The best order of 7 unequal inverse-square repellers on a ring

7 classical particles move on a circle of radius 1: 2 of kind A (charge q = 2), 3 of kind B (charge q = 3) and 2 of kind C (charge q = 6). A pair at chord distance r adds qq′/r². Find the order in the ground state, and enclose its energy E₀.

Bounds, including the cost of other orders, are rounded outwards (lower ones down, upper ones up), and the closest rival's energy down and its slack up. Percentages come from the printed bounds.

Clusters first. Each pair is best off diametrically opposite, which gives AA 1 × 1, AB 6 × 1.5, AC 4 × 3, BB 3 × 2.25, BC 6 × 4.5, CC 1 × 9. So E₀ ≥ 64.75. The sum of a triple's three such pair energies has the minimum (certified as below) AAB 5.3028 (×3), AAC 9.0000 (×2), ABB 6.9562 (×6), ABC 11.6382 (×12), ACC 19.1168 (×2), BBB 9.0000 (×1), BBC 14.7635 (×6), BCC 23.5623 (×3). Each pair lies in 5 triples, and dividing the total by 5 gives E₀ ≥ 84.36. The 35 clusters of 4, divided by 10, give 103.71. The 21 clusters of 5, divided by 10, give 123.16.

In a fixed cyclic order a pair's angle θ stays between 0 and 2π, and with r = 2 sin(θ/2) its energy has a second derivative of at least (1/8)qq′. Under shifts δ with Σqδ = 0, the pairs' Taylor terms ½ × (1/8)qq′(δ − δ′)² add up to (25/16)Σqδ², as Σq = 25. So trial angles with net torques G (per radian) bound their whole order by E ≥ E_trial − Σ (4/25)G²/q. Take ABBBCAC at 0, 43.2, 91, 139.2, 198.4, 252.6, 306.8 degrees. For each later particle, a row gives the distance, the pair energy and the torque on that particle, each calculated from the angles.
A₁ | 0.736, 11.0688, 27.957 | 1.427, 2.9485, 2.898 | 1.875, 1.7075, 0.635 | 1.974, 3.0787, −0.499 | 1.612, 1.5396, −1.131 | 0.896, 14.9635, −29.881
B₂ | 0.81, 13.7078, 30.933 | 1.486, 4.0741, 3.668 | 1.953, 4.7175, 1.037 | 1.935, 1.6032, −0.421 | 1.491, 8.0974, −7.24
B₃ | 0.817, 13.4946, 30.167 | 1.612, 6.9282, 5.089 | 1.974, 1.5393, 0.249 | 1.903, 4.9695, −1.605
B₄ | 0.988, 18.4442, 32.468 | 1.672, 2.1472, 1.41 | 1.988, 4.5531, 0.495
C₅ | 0.911, 14.4564, 28.25 | 1.622, 13.6815, 9.867
A₆ | 0.911, 14.4564, 28.25
particle | G | slack
A₁ | 0.021 | 3.5×10⁻⁵
B₂ | −0.02 | 2.1×10⁻⁵
B₃ | −0.069 | 0.00025
B₄ | 0.097 | 0.00050
C₅ | −0.022 | 1.3×10⁻⁵
A₆ | 0.107 | 0.00092
C₇ | −0.114 | 0.00035
The rows' pair energies sum to 35.3066 + 32.2 + 26.9316 + 25.1445 + 28.1379 + 14.4564. The minimum for ABBBCAC is therefore in [162.1749, 162.1771].

trial for ABBBCAC | lower | upper | gap/E₀
equal spacing | 105 | 166 | 38%
equilibrium rounded to 5° | 140 | 163 | 14%
equilibrium rounded to 1° | 161.84 | 162.20 | 0.22%
equilibrium rounded to 0.1° | 162.1749 | 162.1771 | 0.0014%
Measured from the final upper bound, the cluster bounds leave 60%, 48%, 36% and 24%.

The closest rival, ABBCABC, taken at 0, 43.3, 91.5, 150.6, 204, 247.7, 306.8, has the torques 0.11, −0.047, 0.013, −0.02, 0.108, −0.026, −0.138, so it can't go below its energy less its slack, 162.2360 − 0.0026 = 162.2334. Certifying all 18 orders (up to rotation and reflection) at their equilibria, in interval arithmetic, took 0.02 s. The table has the lowest 14 and the highest two.
rank | order | spacings, each to the nearest degree | E, at least
1 | ABBBCAC | 43, 48, 48, 59, 54, 54, 53 | 162.17697
2 | ABBCABC | 43, 48, 59, 53, 44, 59, 53 | 162.2359
3 | ABBCBAC | 43, 48, 59, 59, 44, 53, 53 | 162.2430
4 | ABACBBC | 43, 43, 53, 59, 49, 59, 53 | 162.279
5 | AACBBBC | 39, 53, 59, 48, 48, 59, 53 | 162.301
6 | ABBACBC | 43, 48, 43, 53, 60, 60, 53 | 162.428
7 | ABBCACB | 43, 48, 59, 54, 54, 59, 43 | 162.461
8 | ABCABCB | 43, 59, 53, 44, 59, 59, 43 | 162.480
9 | AABCBBC | 38, 43, 59, 59, 49, 59, 53 | 162.634
10 | ABABCBC | 43, 43, 43, 59, 60, 60, 53 | 162.730
11 | AABBCBC | 38, 42, 48, 59, 60, 60, 53 | 162.842
12 | ABBBACC | 43, 48, 48, 43, 53, 72, 53 | 163.072
13 | AABCBCB | 38, 43, 59, 60, 60, 59, 43 | 163.156
14 | ABBABCC | 43, 47, 42, 43, 59, 72, 53 | 163.39
17 | ABABCCB | 42, 42, 43, 59, 72, 59, 43 | 163.72
18 | AABBCCB | 38, 42, 48, 59, 72, 59, 42 | 163.90
The first equilibrium's energy is at most 162.17698. So 162.17697 ≤ E₀ ≤ 162.17698, and the ground state is ABBBCAC. Any inequivalent order costs at least 0.058 more, about 0.036% of E₀.